Completing the square for a cubic-plus-quartic potential on the line

(a) A particle on the line has H = −d²/dx² + V with V = 9x⁴ + 4|x|³ (ħ²/2m = 1). E₀ is its lowest energy. Bound E₀ from below by factorizing H, and from above by a trial state.
(b) E₀ is its lowest energy among odd states. The rest is as in (a).

Bounds are rounded outwards (lower ones down, upper ones up). Gaps, and the percentages by which bounds miss, come from the rounded numbers as printed.

(a) The ground state has no node, so work among even states. By symmetry all formulas are written for x > 0.

For real W(x), integrating ‖ψ′ + Wψ‖² by parts gives H = A†A + U, with A = d/dx + W and U = V + W′ − W² (W(0) = 0 leaves no boundary term). As A†A ≥ 0, E₀ ≥ inf U, and a number lies under U if the difference can be written with no negative term.

With W = ax, U = 9x⁴ + 4x³ − a²x² + a, and inf U is largest near a = 2.51. For W = 5x/2,
  W′ = 5/2 and W² = 25x²/4
  U = 9x⁴ + 4x³ − 25x²/4 + 5/2
  U − 15/8 = 9x⁴ + 4x³ − 25x²/4 + 5/8 = (x − 1/2)²(9x² + 13x + 11/8) + (25/8)(x − 3/10)² ≥ 0
so E₀ ≥ 15/8 = 1.875.

With W = bx² + ax, U = (9 − b²)x⁴ + (4 − 2ab)x³ − a²x² + 2bx + a, and inf U is largest near a = 2.38 and b = 1.17. For W = 5x²/4 + 19x/8,
  W′ = 5x/2 + 19/8 and W² = 25x⁴/16 + 95x³/16 + 361x²/64
  U = 119x⁴/16 − 31x³/16 − 361x²/64 + 5x/2 + 19/8
  U − 19/8 = 119x⁴/16 − 31x³/16 − 361x²/64 + 5x/2 = x(x − 3/5)²(119x/16 + 125/18) + 31x³/720 + 73x²/4800 ≥ 0
so E₀ ≥ 19/8 = 2.375.

Upper bound. The mean energy of any trial state is at least E₀. The state ψ = e^(−a²x²/2) has ⟨xⁿ⁺²⟩/⟨xⁿ⟩ = (n + 1)/(2a²) and ⟨x⟩ = 1/(√π·a), and kinetic energy a²/2. So ⟨H⟩ = a²/2 + 27/(4a⁴) + 4/(√π·a³), which has a minimum near a = 1.85, and a = 9/5 gives E₀ ≤ 81/50 + 625/972 + 500/(729√π) < 2.650.

So 2.375 ≤ E₀ ≤ 2.650, a gap of 11% of the zero-point energy. Numerically (uncertified) E₀ ≈ 2.6064. On the same scale the lower bounds 1.875 and 2.375 miss it by 28% and 8.9%, and the upper by 1.7%. In the numerical state, and for the last W, ⟨A†A⟩ makes up 4% of E₀ − 19/8 and ⟨U − 19/8⟩ the other 96%.

(b) Writing ψ = xf(|x|) makes f a radial function in 3 dimensions, with ∇²f = f″ + 2f′/x and weight x². Below, x stands for |x|.

For real W(x), integrating ‖f′ + Wf‖² by parts gives H = A†A + U, with A = d/dx + W and U = V + div W − W², where div W = W′ + 2W/x (it is enough to treat f that vanish near x = 0).

With W = ax, U = 9x⁴ + 4x³ − a²x² + 3a, and inf U is largest near a = 3.44. For W = 7x/2,
  div W = 21/2 and W² = 49x²/4
  U = 9x⁴ + 4x³ − 49x²/4 + 21/2
  U − 8 = 9x⁴ + 4x³ − 49x²/4 + 5/2 = (x − 2/3)²(9x² + 16x + 43/12) + (3/2)(x − 7/9)² ≥ 0
so E₀ ≥ 8.

With W = bx² + ax, U = (9 − b²)x⁴ + (4 − 2ab)x³ − a²x² + 4bx + 3a, and inf U is largest near a = 2.90 and b = 1.15. For W = 7x²/6 + 35x/12,
  div W = 14x/3 + 35/4 and W² = 49x⁴/36 + 245x³/36 + 1225x²/144
  U = 275x⁴/36 − 101x³/36 − 1225x²/144 + 14x/3 + 35/4
  U − 26/3 = (x − 3/4)²(275x²/36 + 623x/72 + 4/27) + 47x²/1728 + 25x/1152 ≥ 0
so E₀ ≥ 26/3 > 8.666.

With W = kx² + bx + a, U = (9 − k²)x⁴ + (4 − 2bk)x³ − (2ak + b²)x² + (4k − 2ab)x + 3b − a² + 2a/x, and inf U is largest near a = 0.199, b = 1.99 and k = 2.13. For W = 21x²/10 + 2x + 1/5,
  div W = 42x/5 + 6 + 2/(5x) and W² = 441x⁴/100 + 42x³/5 + 121x²/25 + 4x/5 + 1/25
  U = 459x⁴/100 − 22x³/5 − 121x²/25 + 38x/5 + 149/25 + 2/(5x)
  x(U − 226/25) = 459x⁵/100 − 22x⁴/5 − 121x³/25 + 38x²/5 − 77x/25 + 2/5 = (x − 1/3)²[(459/100)x(x − 3/4)² + (1109/200)(x − 4/5)² + 1123x/24000 + 71/1875] + 13x/2700 + 1/675 ≥ 0
so E₀ ≥ 226/25 = 9.04.

Upper bound. The state f = e^(−a²x²/2) has ⟨xⁿ⁺²⟩/⟨xⁿ⟩ = (n + 3)/(2a²) and ⟨x⟩ = 2/(√π·a), and kinetic energy 3a²/2. So ⟨H⟩ = 3a²/2 + 135/(4a⁴) + 16/(√π·a³), which has a minimum near a = 1.99, and a = 2 gives E₀ ≤ 6 + 135/64 + 2/√π = 519/64 + 2/√π < 9.238.

So 9.040 ≤ E₀ ≤ 9.238, a gap of 2.2% of the height above the bottom of the well. Numerically (uncertified) E₀ ≈ 9.1527. On the same scale the lower bounds 8.000, 8.666 and 9.040 miss it by 13%, 5.3% and 1.2%, and the upper by 0.93%. In the numerical state, and for the last W, ⟨A†A⟩ makes up 2% of E₀ − 226/25 and ⟨U − 226/25⟩ the other 98%.